Intermediate Hamiltonians for a Jaffe halo

In the continuum in three dimensions, H = −½∇² + V(r) (ħ = 1, unit mass), with V(r) = −2 ln(1 + 1/r). Bound the lowest level E with ℓ = 0 and with ℓ = 1, by splitting off a solvable Coulomb Hamiltonian H₀ and projecting the rest on N functions. Errors, in brackets, are relative to the binding energy.

Bounds are rounded outwards (lower ones down, upper ones up), and the Sturmians' κ and Z in the safe direction. Errors come from the printed numbers.

Write H = H₀ + W with W > 0. By Cauchy–Schwarz, W ≥ Σ|i⟩(B⁻¹)ᵢⱼ⟨j| for any N functions, where Bᵢⱼ = ⟨i|1/W|j⟩. Bazley takes H₀'s lowest eigenstates, so the levels are bounded below by those of an N×N matrix, but capped at the first level of H₀ that is left out. Ritz's upper bound uses ⟨i|W|j⟩ in place of B⁻¹. Integrals and eigenvalues are enclosed in interval arithmetic, and errors are measured from the middle of a validated node count's interval. The tables give that matrix's lowest eigenvalue, the cap, and the resulting bounds.

For ℓ = 0, −0.77666688 < E < −0.77666687, and the next level is between −0.2896 and −0.2895. The base potential −2.1/r leaves W = 2.1/r − 2 ln(1/r + 1). H₀'s levels begin −2.205, −0.55125 and −0.245, and its first two reduced radial functions are r e^(−21r/10) and (1 − 21r/20)r e^(−21r/20). In the first, ⟨1/W⟩ ≈ 0.961694, whose inverse 1.03983 replaces ⟨W⟩ ≈ 2.36015. For N = 2, with normalized functions, B ≈ [[0.961694, −0.651519], [−0.651519, 8.00191]] and B⁻¹ ≈ [[1.10054, 0.0896062], [0.0896062, 0.132266]].
N | matrix's lowest | cap | lower | Ritz | lower, next level
1 | −1.1652 | −0.55125 | −1.166 (50%) | 0.156 (120%) | −0.552 (91%)
2 | −1.1160 | −0.245 | −1.116 (44%) | −0.655 (16%) | −0.408 (41%)
3 | −1.1035 | −441/3200 | −1.104 (42%) | −0.667 (14%) | −0.394 (36%)
4 | −1.0983 | −0.0882 | −1.099 (42%) | −0.671 (14%) | −0.390 (35%)
6 | −1.0942 | −0.045 | −1.095 (41%) | −0.674 (13%) | −0.386 (33%)

The deeper base −8.7/r, tuned for N = 6, has the levels −37.845, −9.46125 and −4.205. In its lowest state, ⟨1/W⟩ ≈ 0.0216586, whose inverse 46.1710 replaces ⟨W⟩ ≈ 71.5113. For N = 2, with normalized functions, B ≈ [[0.0216586, −0.00859728], [−0.00859728, 0.0928491]] and B⁻¹ ≈ [[47.9328, 4.43829], [4.43829, 11.1811]].
N | matrix's lowest | cap | lower | Ritz | lower, next level
1 | 8.326 | −9.46125 | −9.47 (1120%) | 33.7 (4440%) | −9.47 (3170%)
2 | −0.1957 | −4.205 | −4.21 (442%) | 0.35 (145%) | −4.21 (1350%)
3 | −0.77133 | −2.3653125 | −2.37 (205%) | −0.700 (9.9%) | −2.37 (719%)
4 | −0.7997 | −1.5138 | −1.514 (95%) | −0.762 (1.9%) | −1.52 (425%)
6 | −0.7999 | −7569/9800 | −0.800 (3.0%) | −0.763 (1.8%) | −0.773 (167%)
The cap sets the lower bound on E at N = 1, 2, 3 and 4.

Bound Coulomb states are not complete, but the Sturmians Sₙ, which are r e^(−κr) times Laguerre polynomials orthonormal in the weight 1/r, are. With a base −Z/r, they make H₀ + ½κ² diagonal, with entries κ(n + 1) − Z for n = 0, 1, …. Projecting W on Sₙ/r then proves E ≥ −½κ² if that diagonal plus B⁻¹ is positive, and no omitted entry is negative. Any Z ≥ 2 keeps W positive, and Z is taken about as large as the omitted entries allow. The Ritz column uses its own κ, at which −½κ² is its result. For N = 1, κ = 1.248 and Z = 2.49 give the entries −1.242 and 0.006, and B⁻¹ ≈ 1.24210 lifts the first to 0.00010. For N = 2, κ = 1.24647 and Z = 3.7 give the entries −2.45353, −1.20706 and 0.03941. Then B ≈ [[0.402573062, −0.0441607424], [−0.0441607424, 0.438545347]], and the sum [[0.05823666, 0.2529305], [0.2529305, 1.098676]] has determinant 9.4×10⁻⁶.
N | κ | Z | lower | Sturmian Ritz | time
1 | 1.248 | 2.49 | −0.7788 (0.27%) | −0.714 (8.1%) | 90 ms
2 | 1.24647 | 3.7 | −0.77685 (0.024%) | −0.7751 (0.20%) | 0.2 s
3 | 1.246357 | 4.9 | −0.776703 (0.0047%) | −0.77644 (0.029%) | 0.4 s
4 | 1.2463359 | 6.2 | −0.7766766 (0.0013%) | −0.776609 (0.0075%) | 0.5 s
6 | 1.2463295 | 8.7 | −0.7766687 (0.00023%) | −0.7766580 (0.0011%) | 1.0 s
From below, one Sturmian beats the best result with six bound states.

For ℓ = 1, −0.33800729 < E < −0.33800728, and the next level is between −0.1694 and −0.1693. With the base −2.1/r, H₀'s levels begin −0.55125, −0.245 and −441/3200, and its first two reduced radial functions are r²e^(−21r/20) and (1 − 7r/20)r²e^(−7r/10). In the first, ⟨1/W⟩ ≈ 6.05260, whose inverse 0.165218 replaces ⟨W⟩ ≈ 0.289648. For N = 2, with normalized functions, B ≈ [[6.05260, −3.77743], [−3.77743, 25.0427]] and B⁻¹ ≈ [[0.182388, 0.0275113], [0.0275113, 0.0440816]].
N | matrix's lowest | cap | lower | Ritz | lower, next level
1 | −0.38603 | −0.245 | −0.387 (14%) | −0.261 (23%) | −0.245 (45%)
2 | −0.3733 | −441/3200 | −0.374 (11%) | −0.321 (5.0%) | −0.197 (16%)
3 | −0.3695 | −0.0882 | −0.370 (9.5%) | −0.325 (3.8%) | −0.191 (13%)
4 | −0.3678 | −49/800 | −0.368 (8.9%) | −0.326 (3.6%) | −0.189 (12%)
6 | −0.3664 | −441/12800 | −0.367 (8.6%) | −0.327 (3.3%) | −0.188 (11%)

The deeper base −6.5/r, tuned for N = 6, has the levels −169/32, −169/72 and −169/128. In its lowest state, ⟨1/W⟩ ≈ 0.1484695, whose inverse 6.73539 replaces ⟨W⟩ ≈ 8.72574. For N = 2, with normalized functions, B ≈ [[0.1484695, −0.05713398], [−0.05713398, 0.3947639]] and B⁻¹ ≈ [[7.13264, 1.03230], [1.03230, 2.68256]].
N | matrix's lowest | cap | lower | Ritz | lower, next level
1 | 1.454 | −169/72 | −2.35 (595%) | 3.45 (1120%) | −2.35 (1290%)
2 | −0.1874 | −169/128 | −1.321 (291%) | −0.102 (70%) | −1.33 (685%)
3 | −0.33029 | −0.845 | −0.845 (150%) | −0.324 (4.1%) | −0.845 (399%)
4 | −0.338111 | −169/288 | −0.587 (74%) | −0.33769 (0.094%) | −0.587 (247%)
6 | −0.338171 | −169/512 | −0.33818 (0.051%) | −0.33783 (0.052%) | −0.331 (95%)
The cap sets the lower bound on E at N = 1, 2, 3 and 4.

With Sturmians, the entries are κ(n + 2) − Z. For N = 1, κ = 0.82277 and Z = 2.46 give the entries −0.81446 and 0.00831, and B⁻¹ ≈ 0.814478 lifts the first to 0.000018. For N = 2, κ = 0.822267 and Z = 3.2 give the entries −1.555466, −0.733199 and 0.089068. Then B ≈ [[0.6387235, −0.05414614], [−0.05414614, 0.6607996]], and the sum [[0.0211080, 0.129185], [0.129185, 0.790705]] has determinant 1.4×10⁻⁶.
N | κ | Z | lower | Sturmian Ritz | time
1 | 0.82277 | 2.46 | −0.33848 (0.14%) | −0.3288 (2.7%) | 0.1 s
2 | 0.822267 | 3.2 | −0.338062 (0.016%) | −0.33763 (0.11%) | 0.3 s
3 | 0.8222084 | 4.1 | −0.3380134 (0.0018%) | −0.337952 (0.016%) | 0.4 s
4 | 0.8222031 | 4.9 | −0.3380090 (0.00051%) | −0.337994 (0.0039%) | 0.5 s
From below, two Sturmians beat the best result with six bound states.